Borromean windows of AAABB and its parts, in Gaussian wells

Particles move in the three-dimensional continuum at zero total momentum, with H = Σkᵢpᵢ² + gΣxᵢⱼ v(rᵢⱼ), p = −i∇ and v(r) = −exp(−r²). Here k = ħ²/2m is 1/5 for A and 1 for B, and x is 0.27 for AA, 1 for AB and 1.7 for BB. Like particles are bosons. For AAA, AAB, ABB, AAAB, AABB and AAABB, numbered as written, bound the critical g above which H has negative spectrum. Which can be bound while none of their parts is?

Bounds are rounded outwards (lower ones down, upper ones up), which can only narrow a proved window. The table's ratios come from the printed bounds, and are also rounded outwards.

Counting nodes at zero energy shows that p² + gv first binds at g₀ ∈ [2.684, 2.6841]. So a pair binds at g₀(kᵢ + kⱼ)/x, which is in [3.976, 3.977] for AA, [3.220, 3.221] for AB and [3.157, 3.158] for BB.
If the kinetic energy T is at least Σaᵢⱼpᵢⱼ², with each pᵢⱼ conjugate to rᵢⱼ, then H ≥ 0 for g ≤ g₀ min(a/x). The naive shares (kᵢ + kⱼ)/(number of bodies − 1) drop each pair's overall motion, and Hall and Post's (kᵢ + kⱼ)(mᵢ + mⱼ)/Σm do not. Better still, take a simplex with squared edges Dᵢⱼ, put (Dⱼₗ − Dᵢₗ)/2Dᵢⱼ of each spectator's pₗ into pᵢⱼ, match T whenever pᵢ = −pⱼ and the rest vanish, and tune D until a is nearly proportional to x. Shares and their equations are exact rationals, used unrounded, and decimals of a/x are rounded down. In the other direction, a trial state has negative energy above g = ⟨T⟩/⟨−Σxv⟩.

AAA. For AA, the naive a/x = 20/27 gives 1.988, and Hall and Post's 0.9876 gives 2.650. A Gaussian with ⟨r²⟩ ≈ 3.00 has ⟨T⟩ ≤ 0.6001 and ⟨Σxv⟩ ≤ −0.1558, so its energy is negative from g = 3.852.

AAB. For AA and AB, the naive a/x = (20/27, 3/5) gives 1.610, and Hall and Post's (1.346, 0.6545) gives 1.756. Edges D₁₂ = 17 and D₁₃ = 25 give p₁₂ = (p₁ − p₂)/2 and p₁₃ = (p₁ − p₃)/2 + (4/25)p₂. Matching needs
a₁₂ + 0.2312 a₁₃ = 0.4
(1/4) a₁₂ + 1.4356 a₁₃ = 1.2
so T ≈ 0.2154 p₁₂² + 0.7984 (p₁₃² + p₂₃²). Now a/x ≥ (0.7978, 0.7983), and nothing binds up to 2.141. A Gaussian with ⟨r²⟩ ≈ (2.26, 3.17) has ⟨T⟩ ≤ 1.348 and ⟨Σxv⟩ ≤ −0.4319, so its energy is negative from g = 3.122.

ABB. For AB and BB, the naive a/x = (3/5, 10/17) gives 1.578, and Hall and Post's (36/35, 0.3361) gives only 0.902. Edges D₁₂ = 19 and D₂₃ = 25 give p₁₂ = (p₁ − p₂)/2 + (3/19)p₃ and p₂₃ = (p₂ − p₃)/2. Matching needs
1.1170 a₁₂ + (1/4) a₂₃ ≈ 1.2
0.8657 a₁₂ + a₂₃ ≈ 2
so T ≈ 0.7772 (p₁₂² + p₁₃²) + 1.327 p₂₃². Now a/x ≥ (0.7772, 0.7806), and nothing binds up to 2.086. A Gaussian with ⟨r²⟩ ≈ (2.73, 3.48) has ⟨T⟩ ≤ 2.141 and ⟨Σxv⟩ ≤ −0.7035, so its energy is negative from g = 3.044.

AAAB. For AA and AB, the naive a/x = (0.4938, 2/5) gives 1.073, and Hall and Post's (25/27, 9/20) gives 1.207. Edges D₁₂ = 17 and D₁₄ = 24 give p₁₂ = (p₁ − p₂)/2 and p₁₄ = (p₁ − p₄)/2 + (7/48)(p₂ + p₃). Matching needs
(3/2) a₁₂ + 0.2509 a₁₄ ≈ 0.4
(1/2) a₁₂ + 1.8342 a₁₄ ≈ 1.2
so T ≈ 0.1648 (p₁₂² + p₁₃² + p₂₃²) + 0.6093 (p₁₄² + p₂₄² + p₃₄²). Now a/x ≥ (0.6102, 0.6093), and nothing binds up to 1.635. A Gaussian with ⟨r²⟩ ≈ (2.42, 3.26) has ⟨T⟩ ≤ 1.725 and ⟨Σxv⟩ ≤ −0.7233, so its energy is negative from g = 2.385.

AABB. For AA, AB and BB, the naive a/x = (0.4938, 2/5, 0.3921) gives 1.052, and Hall and Post's (1.234, 3/5, 0.1960) gives only 0.526. Edges D₁₂ = 38, D₁₃ = 59 and D₃₄ = 78 give p₁₂ = (p₁ − p₂)/2, p₁₃ = (p₁ − p₃)/2 + (21/118)p₂ + (19/118)p₄ and p₃₄ = (p₃ − p₄)/2. Matching needs
a₁₂ + 0.4148 a₁₃ ≈ 0.4
(1/4) a₁₂ + 1.5748 a₁₃ + (1/4) a₃₄ ≈ 1.2
1.7478 a₁₃ + a₃₄ ≈ 2
so T ≈ 0.1593 p₁₂² + 0.5802 (p₁₃² + p₁₄² + p₂₃² + p₂₄²) + 0.986 p₃₄². Now a/x ≥ (0.5901, 0.5801, 0.5800), and nothing binds up to 1.556. A Gaussian with ⟨r²⟩ ≈ (1.99, 2.92, 3.73) has ⟨T⟩ ≤ 2.565 and ⟨Σxv⟩ ≤ −1.128, so its energy is negative from g = 2.274.

AAABB. For AA, AB and BB, the naive a/x = (10/27, 3/10, 5/17) gives 0.789, and Hall and Post's (0.8714, 0.4235, 0.1384) gives only 0.371. Edges D₁₂ = 55, D₁₄ = 82 and D₄₅ = 107 give p₁₂ = (p₁ − p₂)/2, p₁₄ = (p₁ − p₄)/2 + (27/164)(p₂ + p₃) + (25/164)p₅ and p₄₅ = (p₄ − p₅)/2. Matching needs
(3/2) a₁₂ + 0.4499 a₁₄ ≈ 0.4
(1/2) a₁₂ + 2.0046 a₁₄ + (1/4) a₄₅ ≈ 1.2
2.5541 a₁₄ + a₄₅ ≈ 2
so T ≈ 0.1269 (p₁₂² + p₁₃² + p₂₃²) + 0.4660 (p₁₄² + p₁₅² + p₂₄² + p₂₅² + p₃₄² + p₃₅²) + 0.8099 p₄₅². Now a/x ≥ (0.4700, 0.4659, 0.4764), and nothing binds up to 1.250. A Gaussian with ⟨r²⟩ ≈ (2.14, 3.04, 3.86) has ⟨T⟩ ≤ 2.943 and ⟨Σxv⟩ ≤ −1.605, so its energy is negative from g = 1.834.

Sums of correlated Gaussians (their number and time in brackets) give upper bounds. The last column is the critical g relative to the g at which one of the cluster's pairs first binds, so it is at most 1.
cluster | critical g ≥ | ≤, small basis | ≤, large basis | ratio
AAA | 2.650 | 3.160 (8, 0.2 s) | 3.157 (32, 1.7 s) | [0.666, 0.795]
AAB | 2.141 | 2.566 (8, 0.1 s) | 2.556 (32, 0.8 s) | [0.664, 0.794]
ABB | 2.086 | 2.506 (8, 0.1 s) | 2.495 (32, 0.8 s) | [0.660, 0.791]
AAAB | 1.635 | 2.072 (6, 0.2 s) | 2.063 (28, 3.1 s) | [0.507, 0.641]
AABB | 1.556 | 1.973 (10, 0.4 s) | 1.969 (48, 6.2 s) | [0.492, 0.624]
AAABB | 1.250 | 1.638 (6, 0.5 s) | 1.631 (28, 14 s) | [0.395, 0.517]
AAA is bound with no bound part for 3.157 < g ≤ 3.976. AAB is bound with no bound part for 2.556 < g ≤ 3.220. ABB is bound with no bound part for 2.495 < g ≤ 3.157. AAAB is bound with no bound part for 2.063 < g ≤ 2.141. AABB is bound with no bound part for 1.969 < g ≤ 2.086. AAABB has negative spectrum before any pair does, but AABB is only excluded up to 1.556, so which of them binds first is undecided.